Intermediate Hamiltonians for the exponential-cosine screened Coulomb potential in two dimensions

In the continuum in two dimensions, H = −½∇² + V(r) in atomic units, with V(r) = −e^(−0.25r) cos(0.25r)/r. Bound the lowest level E with m = 0 and with |m| = 1, by splitting off a solvable Coulomb Hamiltonian H₀ and projecting the rest on N functions. Errors, in brackets, are relative to the binding energy.

Bounds are rounded outwards (lower ones down, upper ones up), and the Sturmians' κ and Z in the safe direction. Errors come from the printed numbers.

Write H = H₀ + W with W > 0. By Cauchy–Schwarz, W ≥ Σ|i⟩(B⁻¹)ᵢⱼ⟨j| for any N functions, where Bᵢⱼ = ⟨i|1/W|j⟩. Bazley takes H₀'s lowest eigenstates, so the levels are bounded below by those of an N×N matrix, but capped at the first level of H₀ that is left out. Ritz's upper bound uses ⟨i|W|j⟩ in place of B⁻¹. Integrals and eigenvalues are enclosed in interval arithmetic, and errors are measured from the middle of a validated node count's interval. The tables give that matrix's lowest eigenvalue, the cap, and the resulting bounds.

For m = 0, −1.75172681 < E < −1.75172680, and the next level is between −0.0199106 and −0.0199105. The base potential −1/r leaves W = 1/r − cos(0.25r)e^(−0.25r)/r. H₀'s levels begin −2, −2/9 and −0.08, and its first two reduced radial functions are √r e^(−2r) and (1 − 4r/3)√r e^(−2r/3). In the first, ⟨1/W⟩ ≈ 4.028171, whose inverse 0.2482516 replaces ⟨W⟩ = 36/145 ≈ 0.248276. For N = 2, with normalized functions, B ≈ [[4.0281712, −0.024931696], [−0.024931696, 4.8919655]] and B⁻¹ ≈ [[0.2482594, 0.001265244], [0.001265244, 0.2044233]].
N | matrix's lowest | cap | lower | Ritz | lower, next level
1 | −1.7517484 | −2/9 | −1.751749 (0.0013%) | −1.7517241 (0.00015%) | −0.223 (1020%)
2 | −1.7517415 | −0.08 | −1.751742 (0.00087%) | −1.7517253 (0.000086%) | −0.0800 (302%)
3 | −1.7517405 | −2/49 | −1.751741 (0.00081%) | −1.7517254 (0.000080%) | −0.0409 (105%)
4 | −1.7517401 | −2/81 | −1.751741 (0.00081%) | −1.7517255 (0.000074%) | −0.0247 (24%)
6 | −1.7517398 | −2/169 | −1.751740 (0.00075%) | −1.7517255 (0.000074%) | −0.020009 (0.49%)

Bound Coulomb states are not complete, but the Sturmians Sₙ, which are √r e^(−κr) times Laguerre polynomials orthonormal in the weight 1/r, are. With a base −Z/r, they make H₀ + ½κ² diagonal, with entries κ(n + 0.5) − Z for n = 0, 1, …. Projecting W on Sₙ/r then proves E ≥ −½κ² if that diagonal plus B⁻¹ is positive, and no omitted entry is negative. Any Z ≥ 1 keeps W positive, and Z is taken about as large as the omitted entries allow. The Ritz column uses its own κ, at which −½κ² is its result. For N = 1, κ = 1.871784 and Z = 2.8 give the entries −1.864108 and 0.007676, and B⁻¹ ≈ 1.86410835 lifts the first to 3.5×10⁻⁷. For N = 2, κ = 1.87175181 and Z = 4.6 give the entries −3.664124095, −1.792372285 and 0.079379525. Then B ≈ [[0.2728412908, 0.004702903296], [0.004702903296, 0.2639236752]], and the sum [[0.002136377, −0.06532975], [−0.06532975, 1.997766]] has determinant 5.1×10⁻⁹.
N | κ | Z | lower | Sturmian Ritz | time
1 | 1.871784 | 2.8 | −1.751788 (0.0035%) | −1.7430 (0.50%) | 80 ms
2 | 1.87175181 | 4.6 | −1.75172742 (0.000035%) | −1.751695 (0.0018%) | 0.6 s
From below, two Sturmians beat the best result with six bound states.

For |m| = 1, −0.0117244 < E < −0.0117243. With the base −1/r, H₀'s levels begin −2/9, −0.08 and −2/49, and its first two reduced radial functions are r^(3/2) e^(−2r/3) and (1 − 4r/15)r^(3/2) e^(−2r/5). In the first, ⟨1/W⟩ ≈ 4.69568, whose inverse 0.212962 replaces ⟨W⟩ = 1369988/6331625 ≈ 0.216372. For N = 2, with normalized functions, B ≈ [[4.695676, −0.5703492], [−0.5703492, 8.861828]] and B⁻¹ ≈ [[0.2146398, 0.01381426], [0.01381426, 0.1137326]].
N | matrix's lowest | cap | lower | Ritz
1 | −0.00926 | −0.08 | −0.0800 (582%) | −0.0058 (51%)
2 | −0.0117758 | −2/49 | −0.0409 (249%) | −0.01160 (1.1%)
3 | −0.0117828 | −2/81 | −0.0247 (111%) | −0.01161 (0.98%)
4 | −0.0117836 | −2/121 | −0.0166 (42%) | −0.011624 (0.86%)
6 | −0.0117838 | −2/225 | −0.011784 (0.51%) | −0.011633 (0.78%)
The cap sets the lower bound on E at N = 1, 2, 3 and 4.

With Sturmians, the entries are κ(n + 1.5) − Z. For N = 1, κ = 0.4 and Z = 1 give the entries −0.4 and 0, and B⁻¹ ≈ 0.546521 lifts the first to 0.15. For N = 2, κ = 0.286 and Z = 1 give the entries −0.571, −0.285 and 0.001. Then B ≈ [[1.448094, 0.5162151], [0.5162151, 1.588019]], and the sum [[0.210074, −0.253903], [−0.253903, 0.427251]] has determinant 0.025.
N | κ | Z | lower | Sturmian Ritz | time
1 | 0.4 | 1 | −0.0800 (582%) | none found | 0.1 s
2 | 0.286 | 1 | −0.0409 (249%) | none found | 0.3 s
3 | 0.223 | 1 | −0.0249 (112%) | none found | 0.5 s
4 | 0.195 | 1.06 | −0.0191 (63%) | none found | 0.7 s
6 | 0.168 | 1.24 | −0.0142 (21%) | none found | 1 s
From below, these Sturmians don't beat the best result with six bound states.